Two proposed lower bounds for 6 electrons (5 up, 1 down) in a 3D trap

In the 3D continuum and in oscillator units, 6 electrons (5 up, 1 down) have H = Σ (pᵢ² + rᵢ²)/2 + Σ 6/rᵢⱼ, with 15 pairs. E is the lowest energy.
Test these claims.
(a) The ground state without repulsion, at 14, has a mean rᵢⱼ² of 5. By Jensen's inequality E ≥ 14 + 90/√5.
(b) Add a neutralizing ball of radius 3.6. The field's energy is positive, so Σ 1/rᵢⱼ ≥ 0.9·6²/3.6 − Σ rᵢⱼ²/(2·3.6³), and E ≥ 3/2 + (25/2)·√(1 − 36/3.6³) + 194.4/3.6.

Final and intermediate bounds are rounded outwards (lower ones down, upper ones up), with their coefficients rounded in the safe direction. The gap comes from the printed bounds.

1. A determinant. Fill the unit oscillator's orbitals, labelled by Cartesian quanta: (0,0,0) (1,0,0) (0,1,0) (0,0,1) (1,1,0) for spin up; (0,0,0) for spin down. The pair distribution follows from the form factors ⟨a|e^(ik·r)|b⟩, quoted without e^(−x/2), where x = k²/2. Each mode contributes the Laguerre polynomial Lₙ(y) on the diagonal, and the squared modulus (m!/n!)y^(n−m)[Lₘ^(n−m)(y)]² between m < n quanta, with y half the square of that component of k. The squared form factors between different orbitals average to x/3 for (0,0,0)(1,0,0), (0,0,0)(0,1,0), (0,0,0)(0,0,1); x²/15 for (0,0,0)(1,1,0), (1,0,0)(0,1,0), (1,0,0)(0,0,1), (0,1,0)(0,0,1); x/3 − 2x²/15 + x³/35 for (1,0,0)(1,1,0), (0,1,0)(1,1,0); x³/105 for (0,0,1)(1,1,0).
Averaged over directions, the square of the diagonal form factors' sum is 36 − 20x + 11x²/3 − 26x³/105 + x⁴/105.
Exchange removes the sum of all squared moduli, 5 + 19x²/15 + 2x³/105 + x⁴/105 (spin up) and 1 (spin down).
Halving the rest, Σ⟨e^(ik·rᵢⱼ)⟩ = (15 − 10x + 1.2x² − 2x³/15)e^(−x). By Fourier transformation, xʲe^(−x) adds to ⟨rˢ⟩ the Gaussian's value times (−s/2)(1 − s/2)…(j − 1 − s/2).
In Σ⟨1/rᵢⱼ⟩ the powers of x count as 1, 1/2, 3/4, 15/8 times √(2/π), which gives (15 − 5 + 0.9 − 1/4)·√(2/π) ≤ 8.4975.
No particle can lose a quantum, so the centre of mass is in its ground state, and the relative motion has the oscillator energy 5 + 15/2 = 25/2, half of it kinetic.

2. The upper bound. Stretching only the relative coordinates by t gives ⟨H⟩ ≤ 3/2 + 25/(4t²) + 25t²/4 + 50.985/t. At t = 1.67, E ≤ 51.71.

3. A bound that holds. 1/r is convex in r², so 1/r ≥ 3/(2d) − r²/(2d³) for any d > 0, which leaves a solvable oscillator. The sum of rᵢⱼ² is the particle number times the sum of squared distances from the centre of mass, so only the relative modes soften, to a frequency Ω. Here Ω² = 1 − 36/d³ and the constant is 135/d. Filling shells, the relative modes give at least (25/2)Ω. At and near the optimized d:
d = 3.5: Ω = √(1 − 36/3.5³) ≥ 0.4004 and E ≥ 3/2 + (25/2)·0.4004 + 135/3.5 ≥ 45.07
d = 4.4: Ω = √(1 − 36/4.4³) ≥ 0.7598 and E ≥ 3/2 + (25/2)·0.7598 + 135/4.4 ≥ 41.67

4. The claims.
(a) comes to 54.24 (rounded down), and is false: the trial state lies at least 2.53 below it. Jensen's inequality needs the mean rᵢⱼ² of the interacting state, which is free to expand.
(b) comes to 61.47 (rounded down), and is false: the trial state lies at least 9.76 below it. The field's energy includes each electron's own, which has to be made finite by smearing and then subtracted. With balls, that takes off at least 0.9·6^(4/3)/3.6.

Result: 45.07 ≤ E ≤ 51.71. The gap is 17.6% of the trial energy's rise above the free level, 51.71 − 14 = 37.71.